Eight strictly correlated dipoles in a Gaussian dot

In the continuous plane, eight dipoles have a density ρ ∝ exp(−r²). Pairs at distance d repel with w = 1/d³. V is the least mean repulsion of any plan, a joint distribution of the 8 positions with density ρ.

Bounds on V are rounded outwards (lower ones down, upper ones up), and percentages come from the printed numbers unless stated otherwise.

A first bound uses only ∫r²ρ = 8·1 = 8. As Σ_{i<j} d² = 8Σ|r_i|² − |Σr_i|², the mean d² of the 28 pairs is at most (2/7)·8 ≈ 2.286, and since w is falling and convex in d², V is at least 28 times w at that d²: V ≥ 8.1.

Upper bounds. The mean number N(r) within r is 1, 2, … at r = 0.365, 0.536, 0.686, 0.833, 0.990, 1.18, 1.44. Cut ρ into 1600 thin annuli of equal weight, deal them into 200 equally likely configurations, optimize each one's angles and rotate it at random. Placing dipoles at N(r) = t, 1 + t, 2 + t, … for 0 < t < 1 gives V ≤ 26.763, the zigzag t, 2 − t, 2 + t, 4 − t, 4 + t, … gives 25.619, and annealing the deal gives 25.172 (3 s).

Lower bounds. Suppose w ≥ g = u(r) + u(r′) + Σ_{l≤L} K_l(r, r′) cos lθ at all radii and mutual angles θ, where each kernel K_l is positive semidefinite. Summed over all pairs and self-pairs, its term is a sum of squared multipole moments, which average at least those of ρ (zero for l > 0). So V ≥ 7∫ρu + ½∬ρρK₀ − ½Σ∫ρK_l(r, r). A semidefinite program finds g in 18 radial splines, and interval arithmetic checks it everywhere, lowering it slightly where needed. Gaps to the best plan are relative to its repulsion:
L | unknowns | V ≥ | gap | time | g at r = r′ = 0.83
0 | 171 | 11.408 | 55% | 5 s | 0.219
1 | 342 | 20.035 | 20% | 10 s | 0.591 + 0.603 cos θ
2 | 513 | 23.737 | 5.7% | 10 s | 1.063 + 1.361 cos θ + 0.516 cos 2θ
3 | 684 | 25.011 | 0.64% | 10 s | 1.469 + 1.994 cos θ + 0.950 cos 2θ + 0.308 cos 3θ
4 | 855 | 25.118 | 0.21% | 12 s | 1.626 + 2.209 cos θ + 1.138 cos 2θ + 0.425 cos 3θ + 0.088 cos 4θ
6 | 1197 | 25.122 | 0.20% | 16 s | 1.622 + 2.205 cos θ + 1.137 cos 2θ + 0.422 cos 3θ + 0.085 cos 4θ + 0.001 cos 5θ + 0.002 cos 6θ

So 25.122 ≤ V ≤ 25.172. What follows is uncertified. In the best plan, multipole fluctuations account for 8% of the unrounded gap (l = 0), 19% (l = 1), 5% (l = 2) and 6% (l = 3). The rest is any other l, w − g on the plan's pairs, and discretization.

The bound's derivative approximates the Kantorovich potential v = δV/δρ; a trap −v would balance the repulsion. The last three columns are averages over the best plan, for a dipole at r and for the count within r:
r | N(r) | ρ | v − v(1.9) | outward force | distance to nearest neighbour | count's variance
0.16 | 0.20 | 2.5 | 19.1 | 8.8 | 0.71 | 0.16
0.28 | 0.60 | 2.4 | 17.6 | 15 | 0.70 | 0.24
0.43 | 1.35 | 2.1 | 15.0 | 19 | 0.70 | 0.23
0.55 | 2.09 | 1.9 | 12.6 | 20 | 0.71 | 0.51
0.67 | 2.89 | 1.6 | 10.3 | 19 | 0.73 | 0.24
0.78 | 3.65 | 1.4 | 8.27 | 17 | 0.76 | 0.27
0.89 | 4.38 | 1.2 | 6.53 | 15 | 0.79 | 0.50
1 | 5.06 | 0.94 | 5.06 | 12 | 0.83 | 0.58
1.2 | 6.10 | 0.60 | 3.03 | 8.4 | 0.92 | 0.09
1.3 | 6.52 | 0.47 | 2.28 | 6.8 | 0.98 | 0.40
1.6 | 7.38 | 0.20 | 0.785 | 3.5 | 1.2 | 0.62
1.9 | 7.78 | 0.069 | 0 | 1.9 | 1.4 | 0.24

How closely the rounded series for g follow w at r = r′ = 0.83:
θ | w | L = 1 | L = 2 | L = 4 | L = 6
15° | 98.307 | 1.173 | 2.824 | 5.090 | 5.078
30° | 12.609 | 1.113 | 2.500 | 4.064 | 4.055
45° | 3.901 | 1.017 | 2.025 | 2.799 | 2.797
60° | 1.749 | 0.893 | 1.486 | 1.693 | 1.694
75° | 0.969 | 0.747 | 0.968 | 0.956 | 0.953
90° | 0.618 | 0.591 | 0.547 | 0.576 | 0.568
105° | 0.438 | 0.435 | 0.264 | 0.413 | 0.407
120° | 0.337 | 0.290 | 0.125 | 0.334 | 0.332
150° | 0.243 | 0.069 | 0.142 | 0.238 | 0.237
180° | 0.219 | −0.012 | 0.218 | 0.218 | 0.218

Each program's dual is a relaxed pair distribution. In any plan 8 + 2⟨Σ_{i<j} cos lθ⟩ is a mean square, but these distributions need to keep it nonnegative only for l ≤ L:
l | L = 1 | L = 2 | L = 4 | L = 6 | plan
1 | 0.4 | 0.1 | 0.1 | 0.1 | 0.2
2 | −42 | 2.0 | 1.6 | 1.8 | 2.0
3 | 26 | −29 | 2.7 | 2.8 | 2.0
4 | 48 | 34 | 1.4 | 1.1 | 0.4
5 | −18 | 4 | 9 | 10 | 6
6 | −16 | 26 | 21 | 23 | 21

Some of the plan's configurations, as radii and angles from the outermost, with their repulsion before rounding:
1.9 at 0°, 1.7 at 75°, 0.88 at 252°, 0.86 at 184°, 0.71 at 321°, 0.68 at 116°, 0.59 at 37°, 0.11 at 224°: repulsion 24.2
2.2 at 0°, 1.4 at 71°, 0.99 at 250°, 0.88 at 183°, 0.79 at 317°, 0.58 at 116°, 0.53 at 29°, 0.20 at 240°: repulsion 24.5
1.6 at 0°, 1.3 at 67°, 1.1 at 244°, 0.94 at 178°, 0.78 at 308°, 0.57 at 114°, 0.46 at 22°, 0.25 at 230°: repulsion 25.6
1.5 at 0°, 1.2 at 118°, 1.2 at 294°, 0.97 at 184°, 0.81 at 56°, 0.53 at 244°, 0.43 at 343°, 0.30 at 129°: repulsion 25.6
1.2 at 0°, 1.2 at 114°, 1.2 at 293°, 1.2 at 180°, 0.67 at 57°, 0.64 at 237°, 0.35 at 329°, 0.35 at 145°: repulsion 26.0